Casimir inequalities for a spin-(½, 1, ½, ½, ½) Heisenberg strip with five sites, three triangles and one pendant spin per cell

Each cell n ∈ ℤ has spins aₙ, bₙ, cₙ, dₙ and fₙ of lengths ½, 1, ½, ½ and ½ (ħ = 1), and

H = Σₙ [aₙ·bₙ + bₙ·cₙ + aₙ·cₙ + bₙ·dₙ + bₙ·fₙ + fₙ·bₙ₊₁ + cₙ·fₙ + fₙ·aₙ₊₁].

Bound the ground-state energy per cell, e, in exact rationals by adding angular momenta.

Bounds and percentage ranges are rounded outwards (lower ends down, upper ends up), but a fraction's decimal after ≈ is rounded to the nearest. The gap and percentages come from the printed bounds.

Averaged over n, let x = ⟨aₙ·bₙ + bₙ·cₙ⟩/2, y = ⟨aₙ·cₙ⟩, z = ⟨bₙ·dₙ⟩, u = ⟨bₙ·fₙ + fₙ·bₙ₊₁⟩/2 and v = ⟨cₙ·fₙ + fₙ·aₙ₊₁⟩/2, so that e = 2x + y + z + 2u + 2v. A block here is two groups of spins, with one coupling inside each and one between them. The pairs in a group of total length A add up to [A(A + 1) − Σs(s + 1)]/2, and groups of lengths A ≥ B have a scalar product in [−B(A + 1), AB]. A block's lowest level, averaged over its images under the lattice's symmetries, is a linear inequality on the means, and a linear program combines these.

Single bonds give x ≥ −1, y ≥ −3/4, z ≥ −1, u ≥ −1 and v ≥ −3/4, so e ≥ −2 − 3/4 − 1 − 2 − 3/2 = −29/4 = −7.25.

Blocks of three spins:
- With a₁ + c₁ of length 0 or 1, b₁·(a₁ + c₁) + 2 a₁·c₁ is at least 0 − 3/2 = −3/2 or −2 + 1/2 = −3/2, so x + y ≥ −3/4 (the last optimum had −7/4).
- With f₁ + a₂ of length 0 or 1, b₂·(f₁ + a₂) + 2 f₁·a₂ is at least 0 − 3/2 = −3/2 or −2 + 1/2 = −3/2, so x + u + 2v ≥ −3/2 (was −7/2).
- f₁·(b₁ + b₂) ≥ −½×(2 + 1), so u ≥ −3/4 (was −1).
Then e = (x + y) + (x + u + 2v) + z + u ≥ −3/4 − 3/2 − 1 − 3/4 = −4. An optimal point is x = −11/12, y = 1/6, z = −1, u = −3/4, v = 1/12. Such blocks of four, five or six gain nothing in x, y, z, u and v alone.

Bring in the uncoupled p = ⟨aₙ·dₙ + cₙ·dₙ⟩/2, which must cancel in the end:
- With b₁ + c₁ of length ½ or 3/2, (b₁ + c₁)·(d₁ + f₁) + b₁·c₁ is at least −1 − 1 = −2 or −5/2 + 1/2 = −2, so x + z + u + v + p ≥ −2.
- With a₁ + c₁ of length 0 or 1, −2 d₁·(a₁ + c₁) + a₁·c₁ is at least 0 − 3/4 = −3/4 or −1 + 1/4 = −3/4, so y − 4p ≥ −3/4.
- f₁·(b₁ + c₁ + a₂ + b₂) ≥ −½×(3 + 1), so u + v ≥ −1.
- f₁·(b₁ + c₁ + b₂) ≥ −½×(5/2 + 1), so 2u + v ≥ −7/4.
Then e = (3/4)(x + y) + (x + z + u + v + p) + (1/4)(x + u + 2v) + (1/4)(y − 4p) + (1/4)(u + v) + (1/4)(2u + v) ≥ −9/16 − 2 − 3/8 − 3/16 − 1/4 − 7/16 = −61/16 = −3.8125. An optimal point is x = −1/4, y = −1/2, z = −13/16, u = −3/4, v = −1/4, p = 1/16.

Bring in the uncoupled q = ⟨dₙ·fₙ + fₙ·dₙ₊₁⟩/2, r = ⟨aₙ·fₙ + fₙ·cₙ₊₁⟩/2 and t = ⟨fₙ·fₙ₊₁⟩, which must cancel in the end:
- (f₁ + a₂ + b₂ + c₂ + d₂ + f₂)² ≥ 3/4 (spin ½ or more) puts its 15 pairs' sum at or above (3/4 − 5×3/4 − 2)/2, so 2x + y + z + 2u + 2v + 2p + 2q + 2r + t ≥ −5/2.
- With f₁ + a₂ + c₂ + d₂ + f₂ of length ½, 3/2 or 5/2, 5 b₂·(f₁ + a₂ + c₂ + d₂ + f₂) + 2 (f₁·a₂ + f₁·c₂ + f₁·d₂ + f₁·f₂ + a₂·c₂ + a₂·d₂ + a₂·f₂ + c₂·d₂ + c₂·f₂ + d₂·f₂) is at least −5 − 3 = −8, −25/2 + 0 = −25/2 or −35/2 + 5 = −25/2, so 10x + 2y + 5z + 10u + 4v + 4p + 4q + 4r + 2t ≥ −25/2.
- With f₁ + a₂ + c₂ + f₂ of length 0, 1 or 2, −2 d₂·(f₁ + a₂ + c₂ + f₂) + f₁·a₂ + f₁·c₂ + f₁·f₂ + a₂·c₂ + a₂·f₂ + c₂·f₂ is at least 0 − 3/2 = −3/2, −1 − 1/2 = −3/2 or −2 + 3/2 = −1/2, so y + 2v − 4p − 4q + 2r + t ≥ −3/2.
- With c₁ + f₁ of length 0 or 1, −2 d₁·(c₁ + f₁) + c₁·f₁ is at least 0 − 3/4 = −3/4 or −1 + 1/4 = −3/4, so v − 2p − 2q ≥ −3/4.
- With f₁ + a₂ of length 0 or 1, −2 f₂·(f₁ + a₂) + f₁·a₂ is at least 0 − 3/4 = −3/4 or −1 + 1/4 = −3/4, so v − 2r − 2t ≥ −3/4.
- With a₁ + d₁ of length 0 or 1, −2 f₁·(a₁ + d₁) + a₁·d₁ is at least 0 − 3/4 = −3/4 or −1 + 1/4 = −3/4, so p − 2q − 2r ≥ −3/4.
Then e = (4/9)(2x + y + z + 2u + 2v + 2p + 2q + 2r + t) + (1/9)(10x + 2y + 5z + 10u + 4v + 4p + 4q + 4r + 2t) + (2/33)(y + 2v − 4p − 4q + 2r + t) + (3/11)(y − 4p) + (2/11)(v − 2p − 2q) + (4/11)(v − 2r − 2t) + (4/11)(p − 2q − 2r) ≥ −10/9 − 25/18 − 1/11 − 9/44 − 3/22 − 3/11 − 3/11 = −153/44 ≈ −3.4773. An optimal point is x = −9/44, y = −21/44, z = −1, u = −6/11, v = −1/4, p = 3/44, q = 2/11, r = 5/22, t = 1/44.

All two-group blocks of up to six among seven consecutive spins (ordered a₁, b₁, c₁, d₁, f₁, a₂, …), with 20 unknowns, give e ≥ −3.4757 from 11 inequalities, a separate certificate that is not printed. The uncoupled p, q, r and t were picked with hindsight, by trying subsets of the means in this program's certificate.

From above, take products of blocks in which two groups at full length are coupled to their least total spin. The projection theorem gives the moments, and a bond between blocks has their product. Periods of 1 and 2 cells were searched.
- Single spins, repeated every cell: point a₁, c₁, d₁, f₁ up and b₁ down. Then x = −1/2, y = 1/4, z = −1/2, u = −1/2 and v = 1/4, so e ≤ −7/4 = −1.75.
- Pairs, repeated every cell: couple a₁ with c₁ to a singlet, so that ⟨a₁·c₁⟩ = −3/4; couple b₁ with d₁ to total spin ½, pointing up, so that ⟨b₁·d₁⟩ = −1, ⟨bᶻ₁⟩ = 2/3 and ⟨dᶻ₁⟩ = −1/6; point f₁ down. Then x = 0, y = −3/4, z = −1, u = −1/3 and v = 0, so e ≤ −29/12 ≈ −2.4167.
- Up to five spins, repeated every cell: couple a₁ + d₁ + f₁ (spin 3/2) with b₁ + c₁ (spin 3/2) to a singlet, so that, for example, ⟨a₁·b₁⟩ = −5/6 and ⟨a₁·c₁⟩ = −5/12. Then x = (−5/6 + 1/2)/2 = −1/6, y = −5/12, z = −5/6, u = (0 − 5/6)/2 = −5/12 and v = (0 − 5/12)/2 = −5/24, so e ≤ −17/6 ≈ −2.8333.

Numerically, weighted clusters of 11 spins certify e ≥ −3.247 (0.7 s for the best cluster tried), and a matrix-product state of bond dimension 32 certifies e ≤ −3.194 (0.9 s). The gap between the rational bounds −3.4757 (from all two-group blocks) and −17/6 is 0.642, about 20% of |e| ≈ 3.194. By the numerical bounds, the rational lower bound's own error is 35 to 44% of that gap.

The matrix-product state has x = −0.09942, y = −0.61390, z = −0.93895, u = −0.55899, v = −0.16267, p = 0.02981, q = 0.17907, r = 0.14137 and t = 0.09006 (uncertified). Its excess over −153/44 is the sum of each inequality's slack times its multiplier:

inequality | slack | multiplier | product
2x + y + z + 2u + 2v + 2p + 2q + 2r + t ≥ −5/2 | 0.09555 | 4/9 | 0.0425
10x + 2y + 5z + 10u + 4v + 4p + 4q + 4r + 2t ≥ −25/2 | 0.92379 | 1/9 | 0.1026
y + 2v − 4p − 4q + 2r + t ≥ −3/2 | 0.09804 | 2/33 | 0.0059
y − 4p ≥ −3/4 | 0.01686 | 3/11 | 0.0046
v − 2p − 2q ≥ −3/4 | 0.16957 | 2/11 | 0.0308
v − 2r − 2t ≥ −3/4 | 0.12447 | 4/11 | 0.0453
p − 2q − 2r ≥ −3/4 | 0.13893 | 4/11 | 0.0505

These products, from the rounded means, add up to 0.2822.

With coupling J on the v bonds, e = 2x + y + z + 2u + 2Jv. Keep to coupled pairs. Other blocks then matter too:
- With a₂ + b₂ of length ½ or 3/2, (f₁ + c₂)·(a₂ + b₂) + a₂·b₂ is at least −1 − 1 = −2 or −5/2 + 1/2 = −2, so 2x + y + u + v ≥ −2.
- b₂·(f₁ + a₂ + c₂ + d₂ + f₂) ≥ −1×(5/2 + 1), so 2x + z + 2u ≥ −7/2.
- a₂·(f₁ + c₂) ≥ −½×(1 + 1), so y + v ≥ −1.
- f₁·(c₁ + a₂) ≥ −½×(1 + 1), so v ≥ −1/2.

J | optimal x, y, z, u, v | e ≥
0 to 1/2 | −1/2, −1/4, −1, −3/4, 0 | −15/4
1/2 to 3/2 | −1/4, −1/2, −1, −3/4, −1/4 | −7/2 − (1/2)J
3/2 to 5/2 | −1/8, −5/8, −1, −5/8, −3/8 | −25/8 − (3/4)J
5/2 to 4 | −1/4, −1/2, −1, −1/4, −1/2 | −5/2 − J